Ground-state positivity for the transverse-field Ising model on an open chain of five sites

Each site has a spin ½ with Pauli matrices X, Y, Z, and a string is a product of these. Without a trial state, bound ⟨O⟩ from below in every ground state, for
  (a) H = Z₁Z₂ + Z₂Z₃ + Z₃Z₄ + Z₄Z₅ − 3X₁ − 3X₂ − 3X₃ − 3X₄ − 3X₅
    O = X₄
  (b) H = Z₁Z₂ − 3Z₂Z₃ − 3Z₃Z₄ + Z₄Z₅ − 2X₁ − X₂ − 4X₃ − X₄ − 2X₅
    O = X₃
  (c) H = −Z₁Z₂ − Z₂Z₃ − Z₃Z₄ − Z₄Z₅ − 2X₁ − 2X₂ − 2X₃ − 2X₄ − 2X₅
    O = Z₁Z₂
  (d) H = 2Z₁Z₂ + 2Z₂Z₃ + 2Z₃Z₄ + 2Z₄Z₅ − 3X₁ − 3X₂ − 3X₃ − 3X₄ − 3X₅
    O = −Z₁Z₂

Lower bounds are rounded down. Percentages come from the rounded numbers as printed.

(a) No operator A can lower a ground state's energy E₀, so ⟨A†[H, A]⟩ = ⟨A†(H − E₀)A⟩ ≥ 0. Write Re for the Hermitian part. Squares have nonnegative means in any state. Take
  A₁ = 9Z₄ − 7iY₄
    [H, A₁] = −14Z₃X₄ − 14X₄Z₅ + 54iY₄ − 42Z₄
    Re(A₁†[H, A₁]) = −756 − 98Z₃Z₄ − 98Z₄Z₅ + 780X₄
  A₂ = 6 − 7X₄ + 2iZ₃Y₄ + 2iY₄Z₅
    A₂†A₂ = 93 − 84X₄ + 28Z₃Z₄ + 28Z₄Z₅ + 8Z₃Z₅
Let W = 2Re(A₁†[H, A₁]) + 7A₂†A₂, and compare it with O term by term:
operator | coefficient in W | in 972·O
X₄ | 2·780 + 7·(−84) = 972 | 972
Z₃Z₄ | 2·(−98) + 7·28 = 0 | 0
Z₄Z₅ | 2·(−98) + 7·28 = 0 | 0
Z₃Z₅ | 7·8 = 56 | 0
1 | 2·(−756) + 7·93 = −861 | 0
So 972·O = W + 861 − 56Z₃Z₅. As ⟨W⟩ ≥ 0 and no string's mean exceeds 1 in size, ⟨O⟩ ≥ (861 − 56)/972 = 805/972 ≥ 0.8281.

Numerically (uncertified) the mean is 0.972, of which the bound proves 85%.

(b) Take
  A₁ = Y₃ + 2iZ₃
    [H, A₁] = 6iZ₂X₃ + 6iX₃Z₄ − 8iZ₃ − 16Y₃
    Re(A₁†[H, A₁]) = −32 + 6Z₂Z₃ + 6Z₃Z₄ + 40X₃
Let W = Re(A₁†[H, A₁]):
operator | in W | in 40·O
X₃ | 40 | 40
Z₂Z₃ | 6 | 0
Z₃Z₄ | 6 | 0
1 | −32 | 0
So 40·O = W + 32 − 6Z₂Z₃ − 6Z₃Z₄. Thus ⟨O⟩ ≥ (32 − 6 − 6)/40 = 1/2 = 0.5.

Numerically the mean is 0.655, of which the bound proves 76%.

(c) A commutator with H has mean 0 in any eigenstate. Take
  A₁ = 4X₁ + iY₁Z₂
    [H, A₁] = −8iY₁Z₂ − 2X₁ + 4Z₁Z₂ − 4Y₁Y₂
    Re(A₁†[H, A₁]) = −16 + 34Z₁Z₂ + 4X₁ + 4X₂
  A₂ = 6Z₁Z₂ − 2X₂ − 4iY₁Z₂ − 3iZ₁Y₂
    A₂†A₂ = 65 − 48X₁ − 36X₂ + 16Y₁Y₂ − 12Z₁Z₂ + 24X₁X₂
  i[H, Y₁Z₂]/2 = −X₁ + 2Z₁Z₂ − 2Y₁Y₂, whose mean is 0
Let W = 14Re(A₁†[H, A₁]) + A₂†A₂ + 8(i[H, Y₁Z₂]/2):
operator | in W | in 480·O
Z₁Z₂ | 14·34 − 12 + 8·2 = 480 | 480
X₁ | 14·4 − 48 + 8·(−1) = 0 | 0
X₂ | 14·4 − 36 = 20 | 0
Y₁Y₂ | 16 + 8·(−2) = 0 | 0
X₁X₂ | 24 | 0
1 | 14·(−16) + 65 = −159 | 0
So 480·O = W + 159 − 20X₂ − 24X₁X₂. Thus ⟨O⟩ ≥ (159 − 20 − 24)/480 = 23/96 ≥ 0.2395.

Numerically the mean is 0.250, of which the bound proves 96%.

(d) Take
  A₁ = 3X₁ − iY₁Z₂
    [H, A₁] = 12iY₁Z₂ − 4X₁ − 6Z₁Z₂ + 6Y₁Y₂
    Re(A₁†[H, A₁]) = −24 − 40Z₁Z₂ + 6X₁ + 6X₂
  A₂ = 7Z₁Z₂ + 3X₁ − 4iY₁Z₂ − 4iZ₁Y₂
    A₂†A₂ = 90 − 56X₁ − 56X₂ + 24Z₁Z₂ − 24Y₁Y₂ + 32X₁X₂
  i[H, Y₁Z₂]/2 = 2X₁ + 3Z₁Z₂ − 3Y₁Y₂, whose mean is 0
Let W = 12Re(A₁†[H, A₁]) + A₂†A₂ − 8(i[H, Y₁Z₂]/2):
operator | in W | in 480·O
Z₁Z₂ | 12·(−40) + 24 − 8·3 = −480 | −480
X₁ | 12·6 − 56 − 8·2 = 0 | 0
X₂ | 12·6 − 56 = 16 | 0
Y₁Y₂ | −24 − 8·(−3) = 0 | 0
X₁X₂ | 32 | 0
1 | 12·(−24) + 90 = −198 | 0
So 480·O = W + 198 − 16X₂ − 32X₁X₂. Thus ⟨O⟩ ≥ (198 − 16 − 32)/480 = 5/16 = 0.3125.

Numerically the mean is 0.334, of which the bound proves 94%.